Six quantum particles joined as the complete multipartite graph K(3, 3): bounds from springs

Six distinguishable particles of mass 1, except that number 6 has mass 4, move in the two-dimensional continuum at zero total momentum. They are bonded along 14, 15, 16, 24, 25, 26, 34, 35, 36, and H = Σpᵢ²/2mᵢ + Σ_bonds v(r), with ħ = 1. Bound the ground-state energy E for v = −1/√r and v = r.

Bounds are rounded outwards (lower ones down, upper ones up), and the constants in their formulas in the safe direction. Percentages come from the printed numbers.

If the kinetic energy is at least Σap², with each p conjugate to its bond, then E is at least the sum of the lowest levels e(a) of ap² + v. The naive split divides each particle's 1/2m equally among its bonds. Any springs kr²/2 on the bonds give a split that wastes nothing: if their ground state has ⟨r²⟩ = D on a bond, then a = kD²/2 and p = Σₗ⟨rₗ·r⟩pₗ/⟨r²⟩ (optimized Hall–Post). In the tables D, a and e are rounded down in turn, and sums count each bond of a row. For k = 1 the normal modes' z = ω² solve (z − 3)³(4z² − 27z + 27) = 0, and are 1.22, 3, 3, 3, 5.53, so Σω = ΣD ≈ 8.652.
bonds | naive a | D | a
14, 15, 24, 25, 34, 35 | 1/6 + 1/6 = 1/3 | 1.03996 | 0.54075
16, 26, 36 | 1/6 + 1/24 = 5/24 | 0.80423 | 0.32339

For v = −1/√r, scaling gives e(a) ≥ −0.645655/a^(1/3). The best springs obey k ∝ 1/D^(5/4), solved by iteration (0.04 s) and rounded.
bond | naive e | e at k = 1 | tuned k | D | a | e
14 (×6) | −0.9312 | −0.7926 | 0.62 | 1.2746 | 0.5036 | −0.8116
16 (×3) | −1.0892 | −0.9407 | 1 | 0.8685 | 0.3771 | −0.8937
Summing over bonds gives E ≥ −8.8548 (naive), −7.5777 (k = 1) and −7.5507 (tuned k). Parabolas α + 0.251 kr²/2 that touch v lie above it, so envelope theory gives Σα + Σω ≤ −9.2057 + 7.3474 × √0.251, and E ≤ −5.5246. A Gaussian with variances sD has ⟨H⟩ ≤ 1.8369/s − 9.0209/s^(1/4), so E ≤ −7.2445 at s = 0.761. Write it as exp(−ρ²/4s). Any function of this hyperradius ρ sees at most −0.73476∇² − 15.522/√ρ in 10 dimensions, the operator that reproduces those terms, so E ≤ −7.3145. A sum of 50 Gaussians reaches −7.4148 (11 s).
Thus −7.5507 ≤ E ≤ −7.4148. Relative to the best upper bound, the three splits fall short by 19%, 2.2% and 1.8%, and the envelope misses by 25%. Tuning the springs closes 17% of the gap left at k = 1.

For v = r, scaling gives e(a) ≥ 1.73721 a^(1/3). The best springs obey k ∝ 1/√D, solved by iteration (0.05 s) and rounded.
bond | naive e | e at k = 1 | tuned k | D | a | e
14 (×6) | 1.204 | 1.4153 | 0.86 | 1.10991 | 0.52971 | 1.4056
16 (×3) | 1.029 | 1.1924 | 1 | 0.82477 | 0.34012 | 1.2126
Summing over bonds gives E ≥ 10.311 (naive), 12.0690 (k = 1) and 12.0714 (tuned k). Parabolas α + 1.14 kr²/2 that touch v lie above it, so envelope theory gives Σα + Σω ≤ 4.376 + 8.202 × √1.14, and E ≤ 13.134. A Gaussian with variances sD has ⟨H⟩ ≤ 2.05038/s + 11.3371 √s, so E ≤ 12.117 at s = 0.508. Functions of its hyperradius see at most −0.820152∇² + 3.67572 ρ in 10 dimensions, so E ≤ 12.104. A sum of 50 Gaussians reaches 12.090 (14 s).
Thus 12.0714 ≤ E ≤ 12.090. Relative to the best upper bound, the three splits fall short by 15%, 0.17% and 0.15%, and the envelope misses by 8.6%. Tuning the springs closes 11% of the gap left at k = 1.